How much frustration a ferromagnet on the frustrated bilayer anisotropic triangular lattice survives, J = (J₁, −0.25, −1, −0.5, −1)

Spins 1/2 sit on the infinite frustrated bilayer anisotropic triangular lattice. Its 2D cell has two sites (A1, A2), and A1(0,1) is A1 shifted by (0,1) cells. Each cell's 13 bonds form five symmetry classes:
class 1, J₁ > 0: A1–A1(0,1), A1–A1(1,−1), A2–A2(0,1), A2–A2(1,−1) (in a layer, making separate nets)
class 2, J₂ = −0.25: A1–A1(1,0), A2–A2(1,0) (in a layer, making chains)
class 3, J₃ = −1: A1–A2 (rungs, making dimers)
class 4, J₄ = −0.5: A1–A2(0,1), A1–A2(0,−1), A1–A2(1,−1), A1–A2(−1,1) (diagonals between the layers, making separate nets)
class 5, J₅ = −1: A1–A2(1,0), A1–A2(−1,0) (diagonals between the layers, making chains)
H = Σ J Sᵢ·Sⱼ counts each bond once, with ħ = 1. Bound J₁*, the largest J₁ at which the fully polarized state is a ground state.

Bounds are rounded outwards (lower ones down, upper ones up). Gaps and percentages come from the printed bounds.

Let p₁, p₂, p₃, p₄, p₅ average the singlet projector Π = 1/4 − S·S by class. A cell's energy exceeds the polarized state's by −4J₁p₁ + 0.5 p₂ + p₃ + 2p₄ + 2p₅. Three spins obey aΠ₁₂ + bΠ₂₃ ≥ Π₁₃/(1/a + 1/b) for a, b > 0, like conductances in series. The path A1–A2(1,0)–A1(0,1) spans a class-1 bond. Sharing each ferromagnetic coupling among that path's symmetry copies gives 1/2 to its one class-4 bond and 1/2 to its one class-5 bond. So J₁* ≥ 1/(2 + 2) = 1/4.

To test magnons of long wavelength, tilt the spins by small angles proportional to u = 0, 0 on A1, A2, growing by 0 and 1 per cell along the axes. A bond's Π is then proportional to (Δu)², and by class Σ(Δu)² is 4 × 1² = 4, 0, 0, 4 × 1² = 4 and 0. So J₁* ≤ (0.5 × 4)/4 = 1/2 = 0.5.

Each of these optimized states lies below the polarized one for J₁ over its entry, by interval arithmetic.
state | J₁* ≤
two magnons over 3000 nearby relative positions, with Bloch phases (0°, 0°) per cell | 0.496
four unentangled spins, repeated by (1,0) (1,−2), with p₁ = 0.50 | 0.501
one 16-site cluster, repeated by (2,0) (2,−4), with p₁ = 0.53 | 0.469
one 16-site cluster joined by four 4-site gates, repeated by (2,0) (2,−4), with p₁ = 0.56 | 0.458
A search for compact bound states of three or four magnons found none that beats one magnon.

Spread the coefficients of −4J₁p₁ + 0.5 p₂ + p₃ + 2p₄ + 2p₅ over a cluster to make an operator W, perhaps with added terms whose weights cancel over equivalent places. If W ≥ 0, then summing its symmetry copies shows that no state lies below the polarized one, so J₁* ≥ J₁. Here are six of 50 clusters tried with tuned weights, each the best trade-off of bound and simplicity in its size range, except IV, picked as a weaker contrast:
I, a class-4 bond with four of its 18 neighbours: A1, A2(0,1), A2, A1(0,1), A1(1,0), A2(−1,1)
II, a 5-site simplex with three of its 19 neighbours: A1, A2, A1(0,1), A2(1,0), A2(0,1), A1(1,0), A2(−1,1), A2(1,−1)
III, a triangle with eight of its 17 neighbours: A1, A2, A2(1,0), A1(1,0), A1(−1,0), A2(0,1), A2(1,−1), A1(0,1), A1(1,−1), A2(0,−1), A2(−1,1)
IV, a tetrahedron with eight of its 16 neighbours: A1, A2, A1(1,0), A2(1,0), A1(0,1), A2(0,1), A1(1,−1), A2(1,−1), A1(−1,0), A2(−1,0), A1(2,0), A2(2,0)
V, a triangle with ten of its 17 neighbours: A1, A2, A2(1,0), A1(1,0), A2(−1,0), A2(0,1), A2(1,−1), A1(0,1), A1(1,−1), A2(0,−1), A2(−1,1), A1(0,−1), A1(−1,1)
VI, a class-3 bond with its twelve neighbours: A1, A2, A1(1,0), A1(−1,0), A2(1,0), A2(−1,0), A1(0,1), A1(0,−1), A2(0,1), A2(0,−1), A1(1,−1), A1(−1,1), A2(1,−1), A2(−1,1)
The table has the best J₁ at which a search by Newton's method certified each, to 0.001, with the number of free weights in brackets.
cluster | sites | equal weights | tuned weights | added pair terms | added four-site terms | gap relative to 0.458 | seconds
I | 6 | 0.342 | 0.367 (3) | none free | 0.371 (4) | 19% | 0.2
II | 8 | 0.363 | 0.391 (18) | none free | not run | 15% | 0.5
III | 11 | 0.388 | 0.415 (17) | 0.418 (21) | not run | 8.7% | 5
IV | 12 | 0.305 | 0.400 (4) | none free | not run | 13% | 2
V | 13 | 0.408 | 0.427 (23) | 0.428 (33) | not run | 6.6% | 44
VI | 14 | 0.411 | 0.430 (6) | none free | not run | 6.1% | 9

At J₁ = 0.42, number the sites of VI from 1 to 14 and share out these weights evenly:
Π, class 1, total −1.68: −1.38 over 1–7, 1–8, 1–11, 1–12, 2–9, 2–10, 2–13, 2–14; −0.3 over 3–7, 3–11, 4–8, 4–12, 5–9, 5–13, 6–10, 6–14
Π, class 2, total 0.5: 0.5 over 1–3, 1–4, 2–5, 2–6; 0 over 7–12, 8–11, 9–14, 10–13
Π, class 3, total 1: 1 over 1–2; −0.4 over 3–5, 4–6; 0.4 over 7–9, 8–10, 11–13, 12–14
Π, class 4, total 2: 1.7 over 1–9, 1–10, 1–13, 1–14, 2–7, 2–8, 2–11, 2–12; 0.3 over 3–9, 3–13, 4–10, 4–14, 5–7, 5–11, 6–8, 6–12
Π, class 5, total 2: 1.5 over 1–5, 1–6, 2–3, 2–4; 0.5 over 7–14, 8–13, 9–12, 10–11
Interval Cholesky factorization proves W ≥ 0.0029 outside the polarized multiplet, where it vanishes, so J₁* ≥ 0.42. The table's 0.430 comes from a separate certificate at that J₁, with the weights tuned to seven decimals.

The best lower bound is the table's entry for VI with tuned weights, whose certificate isn't printed. So 0.430 ≤ J₁* ≤ 0.458. Cluster VI closes 87% of the distance from 0.25 to 0.458. The softest single magnon found would put the threshold at 0.500, which the state of one 16-site cluster joined by four 4-site gates proves too high by at least 0.042.